Two-electron density-matrix bounds for singlet nitroxyl (HNO) with O–N–H at 165°, (12e, 9o)

The model geometry, chosen for the singlet, is Cs, with these bond lengths in Å: N–O 1.19; N–H 1.07. Angle: H–N–O 109°. From there the angle O–N–H is set to 165°. H is the Coulomb Hamiltonian of 12 electrons in the 9 natural orbitals of a ¹A′ CASSCF/cc-pVDZ solution, with 2 inner orbitals (2 a′) kept full. This finite model is defined by its integrals in double precision, and its lower bounds say nothing about the continuum.

Orbitals (Cs labels; main atomic weights):
1 (a′): in-plane π(N–O); O 2p 42%, O 2s 33%
2 (a′): σ(N–O); O 2s 51%, N 2s 20%
3 (a′): mixed; O 2p 43%, N 2s 30%
4 (a′): σ(N–O); O 2p 53%, N 2p 35%
5 (a′): σ(N–H); N 2p 58%, H 1s 26%
6 (a″): π(N–O); O 2p 58%, N 2p 42%
7 (a″): π*(N–O); N 2p 58%, O 2p 41%
8 (a′): σ*(N–O, N–H); N 2s 32%, H 1s 31%, O 2p 20%
9 (a′): σ*(N–O, N–H); N 2p 43%, H 1s 26%

The determinant Φ with occupations |222222000⟩ lies at −129.6888 hartree. E is H's lowest singlet eigenvalue, in millihartree (mEh) from there, and −E will be called the correlation energy. How closely does each positivity condition bound E, and what does it forbid?

Energy bounds are rounded outwards (lower ones down, upper ones up). The gaps and percentages that follow come from the printed numbers, and are rounded down where marked ≥.

⟨H⟩ is linear in the one- and two-electron density matrices (the moments), so its minimum under conditions that every state obeys is a lower bound, here certified in interval arithmetic. The minimizing moments are called the optimum. With annihilators a, occupations n = a†a and their total N, ⟨B†B⟩ ≥ 0 for any linear combination B of monomials aa (D), a†a† (Q) or a†a (G). For aaa (T1) or a†aa (T2), the three-electron terms cancel in ⟨B†B + BB†⟩ ≥ 0. The moments are spin-invariant, and obey the sum rules ⟨X(N − 12)⟩ = ⟨XS_z⟩ = 0 for X = 1 or a†a. So the 12 electrons form 21 singlet and 45 triplet pairs, and the 6 holes 6 and 9. The 990 distinct moments fill blocks of these sizes.
operators | A′ | A″
D, Q, spin 0 | 31 | 14
D, Q, spin 1 | 22 | 14
G, spin 0 | 53 | 28
G, spin 1 | 53 | 28
T1, spin 1/2 | 140 | 100
T1, spin 3/2 | 42 | 42
T2, spin 1/2 | 427 | 302
T2, spin 3/2 | 182 | 142

H couples Φ by V = 204 mEh to a function with occupations |222220200⟩ that lies Δ = 804 above it, so those two alone reach about Δ/2 − √(V² + Δ²/4) = −49. Full CI (1,316 ¹A′ functions) gives a state Ψ with the leading weights |222222000⟩ 0.919, |222220200⟩ 0.033, |222121110⟩ 0.0086, |222202020⟩ 0.0071, |222121101⟩ 0.0039, |222202011⟩ 0.0030 and occupations 1.998, 1.998, 1.986, 1.972, 1.968, 1.912, 0.102, 0.043, 0.021. Ψ proves E ≤ −134.464 and is numerically exact, so a lower bound's gap to that is its own slack. Among cheaper upper bounds, CISD (106 functions) gives −126.5, CISDT (396 functions) gives −128.5 and CISDTQ (891 functions) gives −134.300.

In the ladder, Pauli caps each spin orbital at one electron. An eigenvalue is the least value of a condition's mean square over B with coefficients of norm 1, and the last column has those below −10⁻⁵ of the next two conditions, at each optimum.
conditions | E ≥ | gap | gap over −E | seconds | eigenvalues
D | −15290 | 15155.536 | 11271% | 0.9 | Q −4.8, G −29
D+Pauli | −11155 | 11020.536 | 8196% | 0.7 | Q −1.0, G −8.1
DQ | −772 | 637.536 | 474% | 0.7 | G −1.1, T1 −0.28
DG | −219.7 | 85.236 | 63% | 1.0 | Q −0.23, T1 −0.22
DQG | −151.36 | 16.896 | 13% | 1.3 | T1 −0.0062, T2 −0.011
DQG+T1 | −146.72 | 12.256 | 9.1% | 3.1 | T2 −0.0061
DQG+T2 | −135.233 | 0.769 | 0.57% | 29 | –
DQG+T1+T2 | −135.233 | 0.769 | 0.57% | 29 | –

D alone lets orbital 2 [σ(N–O)] hold 4.24 electrons, and Pauli closes 27% of the D gap.

The D+Pauli optimum violates Q, for example on orbitals 4 [σ(N–O)] and 6 [π(N–O)]. For B = a†₄↑a†₆↓, B†B = (1−n₄↑)(1−n₆↓) = 1 − n₄↑ − n₆↓ + n₄↑n₆↓ has the mean 0.005 in Ψ, but −0.560 in that optimum. In all, Q closes 94% of the D+Pauli gap. Imposing this inequality alone gives E ≥ −11113, or 0.4% of the gain from Q. All of Q on these 2 orbitals gives E ≥ −11058, or 0.9% of that gain.

The DQ optimum violates G, for example on orbitals 8, 9 [σ*(N–O, N–H)]. For B = a†₈↑a₉↑, B†B = (1−n₈↑)n₉↑ = n₉↑ − n₈↑n₉↑ has the mean 0.010 in Ψ, but −0.118 in that optimum. In all, G closes 97% of the DQ gap. Imposing this inequality alone gives E ≥ −766, or 1.0% of the gain from G. All of G on these 2 orbitals gives E ≥ −756, or 2.6% of that gain.

The DG optimum violates Q, for example on orbitals 6 [π(N–O)] and 7 [π*(N–O)]. For B = a†₆↑a†₇↑, B†B = (1−n₆↑)(1−n₇↑) = 1 − n₆↑ − n₇↑ + n₆↑n₇↑ has the mean 0.001 in Ψ, but −0.043 in that optimum. In all, Q closes 80% of the DG gap. Imposing this inequality alone gives E ≥ −208.5, or 16% of the gain from Q. All of Q on these 2 orbitals gives E ≥ −206.4, or 19% of that gain.

The DQG optimum violates T1, for example on orbitals 3 [mixed], 5 [σ(N–H)] and 8, 9 [σ*(N–O, N–H)]. Take B₁ = a₈↑a₅↑a₃↑ and B₂ = a₉↑a₅↑a₃↑ (braces are anticommutators).
rounded mean of | Ψ | DQG
{B₁†, B₁} = n₃↑n₅↑n₈↑ + (1−n₃↑)(1−n₅↑)(1−n₈↑) = 1 − n₃↑ − n₅↑ − n₈↑ + n₃↑n₅↑ + n₃↑n₈↑ + n₅↑n₈↑ | 0.0101 | 0.0092
{B₂†, B₂} = n₃↑n₅↑n₉↑ + (1−n₃↑)(1−n₅↑)(1−n₉↑) | 0.0049 | 0.0047
{B₁†, B₂} = [n₃↑n₅↑ − (1−n₃↑)(1−n₅↑)]a†₈↑a₉↑ = −(1 − n₃↑ − n₅↑)a†₈↑a₉↑ | 0.0056 | 0.0077
In the last column the cross term's size exceeds the Cauchy–Schwarz limit √(0.0092×0.0047) = 0.0066. For B = B₁ − B₂, ⟨B†B + BB†⟩ = 0.0092 + 0.0047 − 2×0.0077 = −0.0015, against 0.0038 in Ψ. In all, T1 closes 27% of the DQG gap. Imposing this 2×2 block alone gives E ≥ −151.29, or 1.5% of the gain from T1. All of T1 on these 4 orbitals gives E ≥ −150.94, or 9.1% of that gain.

The DQG optimum violates T2, for example on orbitals 4 [σ(N–O)], 5 [σ(N–H)] and 7 [π*(N–O)]. Take B₁ = a†₇↓a₅↑a₄↑, B₂ = a†₅↓a₇↑a₄↑ and B₃ = a†₅↓a₇↑a₅↑.
rounded mean of | Ψ | DQG
{B₁†, B₁} = n₄↑n₅↑(1−n₇↓) + (1−n₄↑)(1−n₅↑)n₇↓ = n₇↓ + n₄↑n₅↑ − n₄↑n₇↓ − n₅↑n₇↓ | 0.9281 | 0.9114
{B₂†, B₂} = n₄↑(1−n₅↓)n₇↑ + (1−n₄↑)n₅↓(1−n₇↑) | 0.0124 | 0.0199
{B₃†, B₃} = n₅↑(1−n₅↓)n₇↑ + (1−n₅↑)n₅↓(1−n₇↑) | 0.0028 | 0.0016
{B₁†, B₂} = −[n₄↑ + (1−n₄↑)]a†₅↑a†₅↓a₇↓a₇↑ = −a†₅↑a†₅↓a₇↓a₇↑ | 0.0325 | 0.0369
{B₁†, B₃} = [n₅↑ + (1−n₅↑)]a†₄↑a†₅↓a₇↓a₇↑ = a†₄↑a†₅↓a₇↓a₇↑ | 0.0134 | 0.0360
{B₂†, B₃} = [(1−n₅↓)n₇↑ − n₅↓(1−n₇↑)]a†₄↑a₅↑ = −(n₅↓ − n₇↑)a†₄↑a₅↑ | 0.0021 | 0.0053
For B = B₁ + 4B₂ − 21B₃, the last column gives ⟨B†B + BB†⟩ = 0.9114 + 16×0.0199 + 441×0.0016 + 8×0.0369 − 42×0.0360 − 168×0.0053 = −0.1718, against 1.7057 in Ψ. In all, T2 closes 95% of the DQG gap. Imposing this 3×3 block alone gains next to nothing. All of T2 on these 3 orbitals gains next to nothing.

The DQG+T1 optimum violates T2, for example on orbitals 6 [π(N–O)], 7 [π*(N–O)] and 8, 9 [σ*(N–O, N–H)]. Take B₁ = a†₉↓a₉↑a₇↑, B₂ = a†₈↓a₈↑a₇↑ and B₃ = a†₆↓a₇↑a₆↑.
rounded mean of | Ψ | DQG+T1
{B₁†, B₁} = n₇↑n₉↑(1−n₉↓) + (1−n₇↑)(1−n₉↑)n₉↓ = n₉↓ + n₇↑n₉↑ − n₇↑n₉↓ − n₉↑n₉↓ | 0.00596 | 0.00453
{B₂†, B₂} = n₇↑n₈↑(1−n₈↓) + (1−n₇↑)(1−n₈↑)n₈↓ | 0.00718 | 0.00355
{B₃†, B₃} = n₆↑(1−n₆↓)n₇↑ + (1−n₆↑)n₆↓(1−n₇↑) | 0.00205 | 0.00254
{B₁†, B₂} = [n₇↑ + (1−n₇↑)]a†₈↓a†₉↑a₉↓a₈↑ = a†₈↓a†₉↑a₉↓a₈↑ | −0.00278 | −0.00201
{B₁†, B₃} = −[n₇↑ + (1−n₇↑)]a†₆↓a†₉↑a₉↓a₆↑ = −a†₆↓a†₉↑a₉↓a₆↑ | −0.00074 | −0.00107
{B₂†, B₃} = −[n₇↑ + (1−n₇↑)]a†₆↓a†₈↑a₈↓a₆↑ = −a†₆↓a†₈↑a₈↓a₆↑ | −0.00105 | −0.00231
For B = B₁ + 2B₂ + 2B₃, the last column gives ⟨B†B + BB†⟩ = 0.00453 + 4×0.00355 + 4×0.00254 − 4×0.00201 − 4×0.00107 − 8×0.00231 = −0.00191, against 0.02040 in Ψ. In all, T2 closes 94% of the DQG+T1 gap. Imposing this 3×3 block alone gains next to nothing. All of T2 on these 4 orbitals gives E ≥ −146.70, or 0.2% of the gain from T2.

The optima's moments, here and above, are uncertified. In this selection, n with no arrow counts both spins, and S is an orbital's spin.
rounded mean of | Ψ | DQG+T1+T2 | DQG+T1 | DQG | DQ
n₁ | 1.998 | 1.997 | 1.994 | 1.994 | 1.801
n₂ | 1.998 | 1.997 | 1.995 | 1.995 | 1.930
n₃ | 1.986 | 1.985 | 1.973 | 1.971 | 1.562
n₄ | 1.972 | 1.971 | 1.966 | 1.964 | 1.741
n₅ | 1.968 | 1.967 | 1.955 | 1.950 | 1.617
n₆ | 1.912 | 1.912 | 1.907 | 1.905 | 1.688
n₇ | 0.102 | 0.104 | 0.133 | 0.145 | 0.786
n₈ | 0.043 | 0.045 | 0.051 | 0.049 | 0.564
n₉ | 0.021 | 0.022 | 0.026 | 0.027 | 0.310
a†₇↑a†₇↓a₆↓a₆↑ | −0.178 | −0.178 | −0.184 | −0.183 | −0.302
a†₈↑a†₈↓a₅↓a₅↑ | −0.085 | −0.086 | −0.091 | −0.095 | −0.153
a†₈↑a†₈↓a₄↓a₄↑ | −0.053 | −0.054 | −0.062 | −0.065 | −0.112
S₆·S₇ | −0.011 | −0.011 | −0.010 | −0.009 | 0.001
S₄·S₈ | −0.006 | −0.006 | −0.006 | −0.004 | −0.011

So −135.233 ≤ E ≤ −134.464. CISD provably holds at least 126.5/151.36 ≥ 83.5% of the correlation energy by DQG, and 126.5/135.233 ≥ 93.5% by DQG+T1+T2.